A waveguide of width 4 with one bulge

x | 0 | 2 | 4 | 7 | 13 | 15 | 21 | 23 | 29 | 31 | 32 | 35 | 37
ceiling | 4 | 0 | 1 | 0 | 2 | 1 | 4 | 3 | 0 | −3 | −4 | −5 | −5
floor | 0 | −2 | −1 | −2 | −1 | −2 | −1 | −1 | −3 | −5 | −7 | −8 | −9

Two hard walls run straight between these heights, and level beyond them. Bound the eigenvalues λₙ of −∇² below the continuum.

Bounds are rounded outwards (lower ones down, upper ones up).

The continuum's edge is π²/16 = 0.6168503. A cross-section of width w costs at least V = π²/w², so the lowest level of −f″ + Vf is a lower bound. Trial states f(x) times the local transverse ground state instead see W = V + (π²(a² + ab + b²)/3 + (a − b)²/4)/w², where a and b are the floor's and ceiling's slopes. So every level of −f″ + Wf is an upper bound (Born–Huang).

x | w | a, b | Ww²
0 to 2 | 4 to 2 | −1, −2 | 10π²/3 + 1/4 = 33.15
2 to 4 | 2 | 1/2, 1/2 | 5π²/4 = 12.34
4 to 7 | 2 | −1/3, −1/3 | 10π²/9 = 10.97
7 to 13 | 2 to 3 | 1/6, 1/3 | 115π²/108 + 1/144 = 10.52
13 to 15 | 3 | −1/2, −1/2 | 5π²/4 = 12.34
15 to 21 | 3 to 5 | 1/6, 1/2 | 121π²/108 + 1/36 = 11.09
21 to 23 | 5 to 4 | 0, −1/2 | 13π²/12 + 1/16 = 10.75
23 to 29 | 4 to 3 | −1/3, −1/2 | 127π²/108 + 1/144 = 11.61
29 to 31 | 3 to 2 | −1, −3/2 | 31π²/12 + 1/16 = 25.56
31 to 32 | 2 to 3 | −2, −1 | 10π²/3 + 1/4 = 33.15
32 to 35 | 3 | −1/3, −1/3 | 10π²/9 = 10.97
35 to 37 | 3 to 4 | −1/2, 0 | 13π²/12 + 1/16 = 10.75

At the energy edge − κ², the solution that decays on the left starts with f′/f = κ. By Sturm, a level lies lower exactly if f has a node or ends with f′/f < −κ. In unit steps, integrate with each step's least V at κ = 0.27, and with its largest W at κ = 0. The integration carries unrounded values.

to x | w there | least V | f′/f | largest W | f′/f
1 | 3 | 0.617 | 0.270 | 3.683 | 1.649
2 | 2 | 1.097 | 0.601 | 8.287 | 2.764
3 | 2 | 2.467 | 1.320 | 3.084 | 1.609
4 | 2 | 2.467 | 1.383 | 3.084 | 1.572
5 | 2 | 2.467 | 1.387 | 2.742 | 1.464
6 | 2 | 2.467 | 1.387 | 2.742 | 1.458
7 | 2 | 2.467 | 1.387 | 2.742 | 1.458
8 | 13/6 | 2.102 | 1.259 | 2.629 | 1.421
9 | 7/3 | 1.813 | 1.140 | 2.240 | 1.285
10 | 5/2 | 1.579 | 1.033 | 1.932 | 1.160
11 | 8/3 | 1.388 | 0.936 | 1.683 | 1.048
12 | 17/6 | 1.229 | 0.848 | 1.479 | 0.946
13 | 3 | 1.097 | 0.766 | 1.310 | 0.853
14 | 3 | 1.097 | 0.748 | 1.371 | 0.866
15 | 3 | 1.097 | 0.745 | 1.371 | 0.868
16 | 10/3 | 0.888 | 0.631 | 1.232 | 0.801
17 | 11/3 | 0.734 | 0.508 | 0.998 | 0.665
18 | 4 | 0.617 | 0.387 | 0.825 | 0.530
19 | 13/3 | 0.526 | 0.265 | 0.693 | 0.398
20 | 14/3 | 0.453 | 0.135 | 0.590 | 0.265
21 | 5 | 0.395 | −0.019 | 0.509 | 0.120
22 | 9/2 | 0.395 | −0.180 | 0.531 | 0.028
23 | 4 | 0.487 | −0.291 | 0.672 | 0.080
24 | 23/6 | 0.617 | −0.308 | 0.790 | 0.227
25 | 11/3 | 0.672 | −0.263 | 0.864 | 0.376
26 | 7/2 | 0.734 | −0.111 | 0.948 | 0.504
27 | 10/3 | 0.806 | 0.145 | 1.045 | 0.610
28 | 19/6 | 0.888 | 0.402 | 1.158 | 0.705
29 | 3 | 0.984 | 0.582 | 1.290 | 0.797
30 | 5/2 | 1.097 | 0.704 | 4.089 | 1.828
31 | 2 | 1.579 | 0.970 | 6.390 | 2.397
32 | 3 | 1.097 | 0.789 | 8.287 | 2.768
33 | 3 | 1.097 | 0.754 | 1.218 | 0.986
34 | 3 | 1.097 | 0.746 | 1.218 | 0.816
35 | 3 | 1.097 | 0.744 | 1.218 | 0.784
36 | 7/2 | 0.806 | 0.585 | 1.195 | 0.765
37 | 4 | 0.617 | 0.417 | 0.878 | 0.590

The first ends above −0.27 with no node, so no level is below 0.5439. The second fails to show binding. These and finer steps give these levels, where with V only the first is a bound:

step | levels with V | with W
1 | 0.5495 | unbound
1/4 | 0.5768 | unbound
1/32 | 0.5857 | unbound

Neumann cuts at x = 0 and 37 leave level 1 at or above 0.6321, so no level lies below the edge. The stepped V also has one spurious level.